Positive kernels for the spin-½ chain with Ising couplings (1/3)^(r − 1), a transverse field and short-range Ising bonds

Each site n ∈ ℤ has a spin Sₙ of length ½ (ħ = 1), and

H = Σₙ Σᵣ J(r) SˣₙSˣₙ₊ᵣ + Σₙ [−0.75 Sᶻₙ − 0.5 SˣₙSˣₙ₊₁],

with J(r) = (1/3)^(r − 1) for every r ≥ 1. Bound the ground-state energy per site, e, with no cut-off on the range.

Bounds are rounded outwards (lower ones down, upper ones up), and each term of a lower bound, such as the self-energy, is rounded down. Gaps and percentages come from the printed numbers.

For a block of ℓ adjacent spins with total spin T, let Q(ℓ) = (Tˣ)² ≥ 0. Summed over positions, it holds each pair at distance r < ℓ with weight 2(ℓ − r), and each (Sˣₙ)² with weight ℓ. Since J = 1, 1/3, 1/9, 1/27, 1/81, 1/243, … is convex, the numbers a(ℓ) = [J(ℓ − 1) − 2J(ℓ) + J(ℓ + 1)]/2 are positive: a(4) = 2/81, a(5) = 2/243, a(6) = 2/729, a(7) = 2/2187, …. Per site, the sum of a(ℓ)Q(ℓ) over ℓ ≥ 4 is ½G(0) (Sˣₙ)² + Σᵣ G(r) SˣₙSˣₙ₊ᵣ, where G equals J for r ≥ 3 and continues inwards along a straight line, G(2) = 5/27, G(1) = 7/27 and G(0) = 1/3. G is called a positive kernel because this operator is nonnegative. Odd blocks have half-integer spin and Q ≥ 1/4, so it is even at least (1/4)[a(5) + a(7) + …] ≥ 0.0023.

Taking that operator out of H leaves J − G = 20/27 at r = 1 and 4/27 at r = 2, the short-range terms, and the self-energy −(1/6) (Sˣₙ)² = −1/24. Apart from that constant, this is the sum of the translates of

K = (13/108) (Sˣ₁Sˣ₂ + Sˣ₂Sˣ₃) + (4/27) Sˣ₁Sˣ₃ − (1/4) (Sᶻ₁ + Sᶻ₂ + Sᶻ₃),

and so at least K's lowest level per site. The sectors of K begin at −0.3806 for even parity of the number of steps down from all spins up and −35/216 ≈ −0.162 for odd. So e ≥ −0.3806 − 0.0417 + 0.0023 = −0.42.

A matrix-product state of bond dimension 16, with blocks of over 49 spins bounded piecewise by Cauchy–Schwarz, gives e ≤ −0.38678. It has ⟨Q(4)⟩ = 0.75, ⟨Q(5)⟩ = 0.91, ⟨Q(6)⟩ = 1.06, ⟨Q(7)⟩ = 1.22 and ⟨Q(12)⟩ = 2.01. Its Σ a(ℓ)[⟨Q(ℓ)⟩ − min Q(ℓ)] over 4 ≤ ℓ ≤ 49 is 0.0284, which is 85% of the gap from −0.38678 down to −0.42.

Using only blocks with ℓ ≥ 6 gives G(0), …, G(4) ≈ 0.0535, 0.0453, 0.0370, 0.0288, 0.02058, so J − G ≈ 0.9547, 0.2963, 0.0823, 0.0165. Sharing each remaining term unevenly among its copies on five spins gives

K = 0.05 Sˣ₁Sˣ₂ + 0.17735 Sˣ₂Sˣ₃ + 0.17735 Sˣ₃Sˣ₄ + 0.05 Sˣ₄Sˣ₅ + 0.11 Sˣ₁Sˣ₃ + 0.0763 Sˣ₂Sˣ₄ + 0.11 Sˣ₃Sˣ₅ + 0.04115 Sˣ₁Sˣ₄ + 0.04115 Sˣ₂Sˣ₅ + 0.0165 Sˣ₁Sˣ₅ − 0.12 Sᶻ₂ − 0.51 Sᶻ₃ − 0.12 Sᶻ₄.

The sectors of K begin at −0.38593 for even parity and −0.38593 for odd. So e ≥ −0.3860 − 0.0067 (self-energy) + 0.0002 (odd blocks) − 0.0001 (rounding of the couplings) = −0.3926.

Below, couplings that fit in a cluster are bounded by minimizing over density matrices with equal left and right marginals. The longer ones are each set to their least value, −0.25 J(r), or absorbed in a kernel that equals J at those distances. It is the straight line, or an optimized one that may hold any squares of weighted sums of 25 adjacent spins and reweight the odd blocks. A gap is the distance to −0.38678 as a fraction of |e| ≈ 0.38678.

spins | ΣJ beyond the cluster | bond by bond | gap | straight line | gap | optimized | gap | its time
3 | 0.17 | −0.439 | 14% | −0.420 | 8.6% | −0.412 | 6.5% | 0.1 s
4 | 0.056 | −0.407 | 5.2% | −0.400 | 3.4% | −0.399 | 3.2% | 0.1 s
5 | 0.019 | −0.3934 | 1.7% | −0.3923 | 1.4% | −0.3910 | 1.1% | 0.1 s
6 | 0.0062 | −0.3890 | 0.57% | −0.3886 | 0.47% | −0.3882 | 0.37% | 0.2 s
7 | 0.0021 | −0.38752 | 0.19% | −0.38752 | 0.19% | −0.38726 | 0.12% | 1 s

Altogether −0.38726 ≤ e ≤ −0.38678. The lower bound comes from the table's optimized entry for seven spins, by a separate certificate that is not printed. On seven spins the optimized kernel leaves a gap of 0.00048, 1.5 times smaller than the 0.00074 from bounding far bonds one by one. The kernels there, and the uncertified means of SˣₙSˣₙ₊ᵣ, are:

r | J | straight-line G | optimized G | mean with the optimized G | in the trial state
0 | – | 0.0078 | 0.0031 | – | –
1 | 1.0 | 0.0069 | 0.0018 | −0.030 | −0.030
2 | 0.33 | 0.0059 | 0.0009 | −0.018 | −0.018
3 | 0.11 | 0.0050 | 0.0005 | 0.001 | −0.0001
4 | 0.037 | 0.0041 | 0.0005 | 0.001 | 0.001
5 | 0.012 | 0.0032 | 0.0008 | −0.018 | 0.00005
6 | 0.0041 | 0.0023 | 0.0012 | −0.030 | −0.0001